Bose–Hubbard model on the triangular superlattice at filling 1

Each site of the infinite triangular superlattice (a triangular lattice with A on one of its three sublattices and B on the others) holds any number of bosons, n = b†b. An A site (1/3 of all) has 6 AB bonds, and a B site has 3 AB bonds and 3 BB bonds.
H = −Σ_AB K_ij − Σ_BB K_ij + Σ u_i, with K_ij = b_i†b_j + h.c. and u = 30n(n − 1), to which B sites add −30n.
Bound e, the lowest energy per site at mean density ⟨n⟩ = 1.

Bounds and percentage ranges are rounded outwards (lower ends down, upper ends up). Gaps and other percentages come from the printed numbers.

Anderson's bound writes H as a sum of overlapping cluster Hamiltonians h, each at least its lowest level. Single bonds need no chemical potential here. Each h conserves N = Σ n, so small N can be diagonalized (levels at or near the minimum are rounded down, to certified floors). For the tail of large N, h is bounded by a sum of one-site floors, since ±K_ij ≤ n_i + n_j.
An AB bond, from A to B, has h = −K₁₂ + (1/6)u₁ + (1/6)u₂. On |0, 2⟩, |1, 1⟩, |2, 0⟩ it is [0, −√2, 0; −√2, −5, −√2; 0, −√2, 10]. For N = 0…2 the lowest levels are 0, −5.193, −5.4932. For whole n the floor is 5n² − 6n ≥ 5n − 6 on A and 5n² − 11n ≥ 5n − 12 on B, so h ≥ 5N − 18, which is at least −3 from N = 3 on.
A BB bond has h = −K₁₂ + (1/6)(u₁ + u₂). On |1, 1⟩, |2, 0⟩ (symmetrized) it is [−10, −2; −2, 0]. For N = 0…2 the lowest levels are 0, −6, −10.3852. For whole n the floor is 5n² − 11n ≥ 3n − 9 on each end, so h ≥ 3N − 18, which is at least −9 from N = 3 on.
So e ≥ 2 × (−5.4932) − 10.3852 ≥ −21.372.

For the star of bonds around an A site, let h be 0.61u − 7.59n at the centre, plus the mean of 0.16u − 2.96n − 2.22K over its 6 AB neighbours. For N = 0…10 the lowest levels are 0, −7.718, −9.178, −10.584, −11.935, −13.232, −14.467, −15.6337, −15.601, −15.466, −15.238, and none is below −14.917 from there to N = 15. For whole n the floor is 18.3n² − 28.11n ≥ 1.53n − 11.34 on the centre and 0.8n² − (739/300)n ≥ 1.53n − 359/75 on each of 6 tips, so h ≥ 1.53N − 40.06, which is at least −15.58 from N = 16 on.
For the star of bonds around a B site, let h be 0.81u − 6.65n at the centre, plus the mean of 0.195u − 0.225n − 1.89K over its 3 AB neighbours, plus the mean of 0.11u + 0.09n − 1.5K over its 3 BB neighbours. For N = 0…11 the lowest levels are 0, −31.014, −32.204, −33.321, −34.355, −34.633, −34.7774, −34.7781, −33.871, −32.793, −31.533, −28.695. For whole n the floor is 24.3n² − 58.64n ≥ 3n − 37.34 on the centre, 1.95n² − 2.655n ≥ 3n − 3.705 on each of 3 tips and 1.1n² − 2.67n ≥ 3n − 7.11 on each of 3 tips, so h ≥ 3N − 69.785, which is at least −33.785 from N = 12 on.
The stars add up to H with u replaced by u − 8.04n, so e ≥ 8.04 + 1/3 × (−15.6337) + 2/3 × (−34.7781) ≥ −20.357.

Trial states bound e from above. The best Gutzwiller product of one-site states that was found has n = 1. On-site energy −20 and hopping 0 give e ≤ −20.000. Products of clusters of 2 sites, holding 1/6 of the AB bonds and 1/6 of the BB bonds, give −20.040. Those of 3 sites, holding 1/3 of the AB bonds and 1/3 of the BB bonds, give −20.086. Those of 4 sites, holding 5/12 of the AB bonds and 5/12 of the BB bonds, give −20.110. A pair gas starts from n = 1 everywhere, with energy −20. Exciting a bond to the normalized first-order correction to its two sites costs Δ = 36 and 60, with matrix element τ = 0.8√5 and 2 on AB and BB bonds. Let ψ be the square root of a distribution that excites disjoint bonds with weight y² each, y = 0.048 and 0.033. As ψ ≥ 0 and no off-diagonal element of H is positive, other hops can be dropped, and a bond that is excited with probability w adds at most w(Δ − 2τ/y). The monomer–dimer recursion gives w ≥ 0.002255 and 0.001068. With 2 and 1 bonds per site that adds at most −0.239, so e ≤ −20.239.

In the table, a cluster's bonds first have equal weights within a class, each with its share of its ends. Then each u, n and bond gets its own weight. The chemical potential is optimized for every entry. Sectors up to the listed N are certified one by one, on symmetric states, which hold the lowest level by Perron–Frobenius. A star's rim is the bonds among its tips. Gaps from the reweighted bounds to −20.239 are relative to T = 0.466, the size of the retained hopping energy in the pair gas.
clusters | sites | N ≤ | states in the largest sector | e ≥ (equal) | e ≥ (reweighted) | gap | seconds
bonds | 2, 2 | 24 | 25 | −21.372 | −21.177 | 201% | 0.3
triangles | 3 | 6 | 16 | −20.864 | −20.864 | 134% | 0.05
two triangles on one bond | 4, 4 | 8 | 95 | −20.658 | −20.593 | 76% | 0.4
stars | 7, 7 | 19 | 10023 | −20.469 | −20.356 | 25% | 8
stars with their rims | 7, 7 | 15 | 9651 | −20.473 | −20.356 | 25% | 7

Once averaged over the lattice's symmetries, a state has the same ⟨n⟩, ⟨u⟩ and ⟨K⟩ throughout each class, and reweighting exploits that. The optimum of the equally weighted stars with their rims has these uncertified averages:
part | averages | its best share of the class's u or K
α: 1 A site of degree 6 | ⟨n⟩ = 0.98, ⟨u⟩ = 0.26 | 0.62
β: 6 B sites of degree 3 | ⟨n⟩ = 1.00, ⟨u⟩ = −29.52 | 0.11
6 AB bonds α–β | ⟨K⟩ = 0.30 | 0.38
6 BB bonds β–β | ⟨K⟩ = 0.30 | 0.04
γ: 1 B site of degree 6 | ⟨n⟩ = 1.03, ⟨u⟩ = −28.81 | 0.78
δ: 3 A sites of degree 3 | ⟨n⟩ = 0.97, ⟨u⟩ = 0.21 | 0.38
ε: 3 B sites of degree 3 | ⟨n⟩ = 1.02, ⟨u⟩ = −29.12 | 0.11
3 AB bonds γ–δ | ⟨K⟩ = 0.38 | 0.61
3 BB bonds γ–ε | ⟨K⟩ = 0.31 | 0.96
6 AB bonds δ–ε | ⟨K⟩ = 0.42 | 0.01
After reweighting, ⟨u⟩ = 0.16 on A sites, ⟨u⟩ = −29.34 on B sites, ⟨K⟩ = 0.29 on AB bonds and ⟨K⟩ = 0.26 on BB bonds. Leaving the weights of n, of u or of the bonds unoptimized gives −20.382, −20.419 or −20.428. With all weights free, also making equivalent sites agree on every P(n) up to n = 4 adds nothing visible. Thus −20.356 ≤ e ≤ −20.239, and the Gutzwiller bound is too high by 51% to 77% of T.

With the hopping scaled by s, using reweighted two triangles on one bond:
s | e ≥ | Gutzwiller e ≤ | its largest |⟨b⟩|
1/4 | −20.033 | −20.000 | 0
1/2 | −20.135 | −20.000 | 0
3/4 | −20.319 | −20.000 | 0
5/4 | −20.969 | −20.000 | 0
3/2 | −21.454 | −20.123 | 0.43
2 | −22.752 | −21.041 | 0.65
As e is concave in s, the true hopping energy at s = 1 is at least (−21.454 + 20.239)/0.5 = −2.43 and at most (−20.239 + 20.033)/0.75 < −0.274.